Dicke model of 10 qubits with a diamagnetic term

N = 10 qubits with Pauli matrices X, Y, Z couple to an untruncated mode through q = a + a† and y = ΣXᵢ/√N. In units of a's quantum,
H = a†a + 0.25ΣZᵢ + 0.1q² + 0.6qy.
Enclose the ground energy E over all spin sectors, and ⟨q²⟩.

Bounds are rounded outwards (lower ones down, upper ones up), and product states' energies are rounded up. Gaps come from the printed numbers.

With |A|² = A†A, a†a = |a − a†|²/4 + q²/4 − 1/2, so the commuting coordinates x = (q, y) have the potential xᵀKx/4, with K = [1.4, 1.2; 1.2, 0]. The qubits' splitting is Δ = 0.5. If their total spin were an oscillator (Holstein–Primakoff), the squared frequencies would be the eigenvalues of diag(1, 0.5)(K + diag(0, 0.5)), so z² − 1.65z − 0.37 = 0 and z ≈ −0.200, 1.85. A negative root means that ⟨X⟩ = 0 is unstable at large N, so there is no estimate. A product state with ⟨X⟩ = 0.874, and each mode in its best Gaussian state, gives E ≤ −3.0874. Ritz's method on 891 permutation-symmetric states about ⟨X⟩ = 0 gives E ≤ −3.1305, a gain of C ≈ 0.0431.

From below, subtract |A|²/4 for one operator A on each mode and each qubit, as if the ground state were a Gaussian in x.
For a: A = (a − a†) + 1.14q + 0.97y. Its commutator leaves (1.14 − 1)/2 = 0.07.
For a qubit: A = −icY + 1.02(X − y/√10) + (0.29q + 0.28y)/√10. Its own X has the weight 1.02 + (0.28 − 1.02)/10 = 0.946, so c = 0.5/0.946 ≈ 0.52854 makes the commutator supply 0.25Z. In the sum over the group, Σ(X − y/√N)² = N − y² and its cross terms cancel, so the group costs 10(c² + 1.02²)/4 ≤ 3.2994.
Let W's rows be the linear forms in x that end each A. What is left of K is
K + diag(0, 1.02²) − WᵀW = [0.0163, 0.013; 0.013, 0.0211].
That is positive semidefinite, with the nonzero pivots 0.016, 0.011, so E ≥ 0.07 − 3.2994 = −3.2294.

With more digits, and with parts of W left out:
restriction | lower bound | gap/C | time
no x in the mode's A (adiabatic) | −3.680 | 13 | 10 ms
W diagonal | −3.772 | 15 | 10 ms
no q in the qubits' A | −3.227 | 2.2 | 10 ms
no y in the mode's A | −3.636 | 12 | 10 ms
no restriction | −3.2059 | 1.7 | 9 ms

Re-optimized squares give H + 0.05q² ≥ −2.9445 and H − 0.05q² ≥ −3.5767. Subtracting E ≤ −3.1305 and dividing shows 3.72 ≤ ⟨q²⟩ ≤ 8.924 in the ground state, where a's vacuum has 1.

With one thing changed, and C taken afresh in each row:
change | product state's ⟨X⟩ | its energy | oscillator estimate | E | gap/C
mode–qubit couplings × 0.25 | 0 | −2.4083920 | −2.4201602 | [−2.4201176, −2.4201113] | 5.4e-4
× 0.5 | 0 | −2.40839 | −2.46345 | [−2.46213, −2.46185] | 0.0052
× 0.75 | 0.503 | −2.435 | unstable | [−2.594, −2.580] | 0.097
× 1.5 | 0.976 | −5.964 | unstable | [−6.023, −5.974] | 4.9
× 2 | 0.993 | −10.3458 | unstable | [−10.3802, −10.3496] | 8.1
each N × 4 | 0.874 | −12.624 | unstable | [−12.737, −12.660] | 2.1
each N × 20 | 0.874 | −63.489 | unstable | [−63.600, −63.525] | 2.1